Local energies of the bond-alternating XXZ chain

Each cell n ∈ ℤ has two spins ½, with Pauli matrices (Xₙ, Yₙ, Zₙ) and (X′ₙ, Y′ₙ, Z′ₙ), and

H = Σₙ [XₙX′ₙ + YₙY′ₙ + ZₙZ′ₙ + X′ₙXₙ₊₁ + Y′ₙYₙ₊₁ + 1.5 Z′ₙZₙ₊₁].

Bound the ground-state energy per cell, e, by Barta's inequality with Jastrow functions.

Bounds are rounded outwards (lower ones down, upper ones and ⟨H⟩ up). Gaps come from the printed bounds.

Turning sites 1, 2, 3, 4, … by π about z leaves no positive off-diagonal element. The ground state is then nonnegative, so for any ψ > 0, e is an average of the local energy Hψ/ψ per cell over configurations, and at least its minimum. A pattern lists the sites in the order 1, 1′, 2, … and repeats.

For ψ = 1 the local energy is 2.5 on ↑↑, −6.5 on ↑↓, −2 on ↑↑↑↓, −2.5 on ↑↑↓↓, −3.5 on ↑↑↑↓↑↓ and −23/6 on ↑↑↓↑↓↓, and a search of all patterns finds nothing lower than −6.5.

For ψ = Πₙ u^((1/2) ZₙZ′ₙ) v^((1/2) Z′ₙZₙ₊₁), lowering Zₙ and raising Z′ₙ multiplies ψ by v^(−Z′ₙ₋₁ + Zₙ₊₁); lowering Z′ₙ and raising Zₙ₊₁, by u^(−Zₙ + Z′ₙ₊₁) (with the values before the move).

pattern | local energy | at u = 5/7, v = 2/3
↑↑ | 2.5 | 2.5000
↑↓ | −2.5 − 2(v² + u²) | −4.4093
↑↑↑↓ | −2 | −2.0000
↑↑↓↓ | −0.5 − 2u⁻² | −4.4200
↑↓↓↑ | 0.5 − 2v⁻² | −4.0000
↑↑↓↑↓↓ | −2.5 − (2/3)(u⁻² + v²) | −4.1030

Each piece of the local energy depends on at most four consecutive spins, so a configuration is a path through overlapping words, and the lowest is a cycle. The table shows a few, including the lowest from a search of them all, the pattern ↑↑↓↓, so e ≥ −4.42.

A matrix-product state of bond dimension 32 gives e ≤ −3.930. Each row below optimizes one factor for every product of z components of its type and of even degree. Distances count places in the order above. The factors printed above were simplified, so a row of the same type can do better. A gap is the distance to −3.930 as a fraction of |e| ≈ 3.930.

products | factors | e ≥ | gap | some lowest patterns | ⟨H⟩ in ψ | time
pairs, distance ≤ 1 | 2 | −4.360 | 11% | ↑↓, ↓↑, ↑↑↓↓ | −3.305 | 0.01 s
pairs, distance ≤ 2 | 4 | −4.360 | 11% | ↑↓, ↓↑, ↑↑↓↓ | −2.456 | 0.01 s
pairs, distance ≤ 3 | 6 | −4.089 | 4.0% | ↑↓, ↓↑, ↑↑↓↓ | −3.675 | 0.02 s
pairs, distance ≤ 4 | 8 | −4.087 | 4.0% | ↑↓, ↓↑, ↑↓↓↑ | −3.637 | 0.04 s
pairs, distance ≤ 5 | 10 | −4.049 | 3.0% | ↑↓, ↓↑, ↑↓↓↑ | −3.677 | 0.07 s
pairs, distance ≤ 6 | 12 | −4.049 | 3.0% | ↑↓, ↓↑, ↑↓↓↑ | not computed | 0.2 s
degree ≤ 4, distance ≤ 3 | 8 | −4.087 | 4.0% | ↑↓, ↓↑, ↑↑↓↓ | −2.972 | 0.05 s
degree ≤ 4, distance ≤ 4 | 16 | −4.087 | 4.0% | ↑↓, ↓↑, ↑↑↑↓ | −2.938 | 0.1 s

So local energies and that state give −4.049 ≤ e ≤ −3.930. The lower bound comes from the optimized factors of the row “pairs, distance ≤ 5”, by a separate certificate that is not printed. For comparison, locally translation-invariant density matrices on eight spins give e ≥ −4.002 (0.6 s), a gap of 0.072, which is 1.7 times narrower than the 0.119 of local energies. Altogether, with those density matrices, −4.002 ≤ e ≤ −3.930.